Testing nine moments of two boson modes

The a are boson annihilation operators. Does any state have these means?
  (a) ⟨a₁³⟩ = −0.3, ⟨a₁⁴⟩ = −0.4, ⟨a₁†a₁⟩ = 0.25, ⟨a₁†a₁²⟩ = −0.2, ⟨a₂†a₁³⟩ = −0.1, ⟨a₁†a₁a₂⟩ = 0.4, ⟨a₁†²a₁²⟩ = 0.3, ⟨a₁†a₁²a₂⟩ = −0.3, ⟨a₁†a₂†a₁a₂⟩ = 0.9
  (b) ⟨a₁³⟩ = 0, ⟨a₁⁴⟩ = 0, ⟨a₁†a₁⟩ = 0.75, ⟨a₁†a₁²⟩ = −0.2, ⟨a₂†a₁³⟩ = 0.2, ⟨a₁†a₁a₂⟩ = 0.3, ⟨a₁†²a₁²⟩ = 0.1, ⟨a₁†a₁²a₂⟩ = 0.2, ⟨a₁†a₂†a₁a₂⟩ = 0.1
  (c) ⟨a₁³⟩ = 0.5, ⟨a₁⁴⟩ = −0.3, ⟨a₁†a₁⟩ = 0.5, ⟨a₁†a₁²⟩ = −0.3, ⟨a₂†a₁³⟩ = 0.4, ⟨a₁†a₁a₂⟩ = 0.4, ⟨a₁†²a₁²⟩ = 0.6, ⟨a₁†a₁²a₂⟩ = 0.1, ⟨a₁†a₂†a₁a₂⟩ = 0
  (d) ⟨a₁³⟩ = −0.2, ⟨a₁⁴⟩ = 0, ⟨a₁†a₁⟩ = 0.3, ⟨a₁†a₁²⟩ = −0.4, ⟨a₂†a₁³⟩ = 0, ⟨a₁†a₁a₂⟩ = −0.2, ⟨a₁†²a₁²⟩ = 0.6, ⟨a₁†a₁²a₂⟩ = 0, ⟨a₁†a₂†a₁a₂⟩ = 0.3

(a) For A = x₁·a₁ + x₂·a₁†² + x₃·a₁² + x₄·a₂†a₁ with real x, every state has ⟨A†A⟩ = xᵀMx ≥ 0. Here Mᵢⱼ is the real part of ⟨Oᵢ†Oⱼ⟩, for the operators O in A. The given means are real, so the adjoint of each operator has the same mean:
  M₁₁ = ⟨a₁†a₁⟩; M₁₂ = ⟨a₁³⟩; M₁₃ = ⟨a₁†a₁²⟩; M₁₄ = ⟨a₁†a₁a₂⟩
  M₂₂ = 2 + 4⟨a₁†a₁⟩ + ⟨a₁†²a₁²⟩; M₂₃ = ⟨a₁⁴⟩; M₂₄ = ⟨a₂†a₁³⟩
  M₃₃ = ⟨a₁†²a₁²⟩; M₃₄ = ⟨a₁†a₁²a₂⟩
  M₄₄ = ⟨a₁†a₁⟩ + ⟨a₁†a₂†a₁a₂⟩
With the given numbers, M = [[0.25, −0.3, −0.2, 0.4], [−0.3, 3.3, −0.4, −0.1], [−0.2, −0.4, 0.3, −0.3], [0.4, −0.1, −0.3, 1.15]]. No principal 2 × 2 minor is negative. Completing squares,
  20xᵀMx = (2/3)(−2x₁ − 4x₂ + 3x₃ − 3x₄)² + (1/21)(7x₁ − 34x₂ + 12x₄)² + (2/7)(x₂ + 33x₄)² − 301x₄².

The squared forms are independent, so a negative coefficient makes xᵀMx negative for some x, and no state has these means. For example, A = 5a₁ − a₂†a₁ + 4a₁² + a₁†² demands 2 + 30⟨a₁†a₁⟩ + 10⟨a₁³⟩ − 10⟨a₁†a₁a₂⟩ + 40⟨a₁†a₁²⟩ − 2⟨a₂†a₁³⟩ + 8⟨a₁⁴⟩ + ⟨a₁†a₂†a₁a₂⟩ − 8⟨a₁†a₁²a₂⟩ + 17⟨a₁†²a₁²⟩ ≥ 0, but 2 + 30·0.25 + 10·(−0.3) − 10·0.4 + 40·(−0.2) − 2·(−0.1) + 8·(−0.4) + 0.9 − 8·(−0.3) + 17·0.3 = −0.1.

(b) With the given numbers, M = [[0.75, 0, −0.2, 0.3], [0, 5.1, 0, 0.2], [−0.2, 0, 0.1, 0.2], [0.3, 0.2, 0.2, 0.85]]. Completing squares,
  20xᵀMx = (2/51)(51x₂ + 2x₄)² + 2(−2x₁ + x₃ + 2x₄)² + 7(x₁ + 2x₄)² − (977/51)x₄².

No state has these means: A = a₁ − a₂†a₁ + 2a₁² demands 2⟨a₁†a₁⟩ − 2⟨a₁†a₁a₂⟩ + 4⟨a₁†a₁²⟩ + ⟨a₁†a₂†a₁a₂⟩ − 4⟨a₁†a₁²a₂⟩ + 4⟨a₁†²a₁²⟩ ≥ 0, but 2·0.75 − 2·0.3 + 4·(−0.2) + 0.1 − 4·0.2 + 4·0.1 = −0.2.

(c) With the given numbers, M = [[0.5, 0.5, −0.3, 0.4], [0.5, 4.6, −0.3, 0.4], [−0.3, −0.3, 0.6, 0.1], [0.4, 0.4, 0.1, 0.5]]. Completing squares,
  10xᵀMx = (1/5)(5x₁ + 5x₂ − 3x₃ + 4x₄)² + 41x₂² + (1/45)(17x₃ + 9x₄)² − (20/9)x₃².

No state has these means: A = 2a₁ − 2a₂†a₁ + a₁² demands 8⟨a₁†a₁⟩ − 8⟨a₁†a₁a₂⟩ + 4⟨a₁†a₁²⟩ + 4⟨a₁†a₂†a₁a₂⟩ − 4⟨a₁†a₁²a₂⟩ + ⟨a₁†²a₁²⟩ ≥ 0, but 8·0.5 − 8·0.4 + 4·(−0.3) − 4·0.1 + 0.6 = −0.2.

(d) With the given numbers, M = [[0.3, −0.2, −0.4, −0.2], [−0.2, 3.8, 0, 0], [−0.4, 0, 0.6, 0], [−0.2, 0, 0, 0.6]]. Completing squares,
  10xᵀMx = (2/3)(−2x₁ + 3x₃)² + (2/3)(−x₁ + 3x₄)² + (2/19)(−x₁ + 19x₂)² − (25/57)x₁².

No state has these means: A = 3a₁ + a₂†a₁ + 2a₁² demands 10⟨a₁†a₁⟩ + 6⟨a₁†a₁a₂⟩ + 12⟨a₁†a₁²⟩ + ⟨a₁†a₂†a₁a₂⟩ + 4⟨a₁†a₁²a₂⟩ + 4⟨a₁†²a₁²⟩ ≥ 0, but 10·0.3 + 6·(−0.2) + 12·(−0.4) + 0.3 + 4·0.6 = −0.3.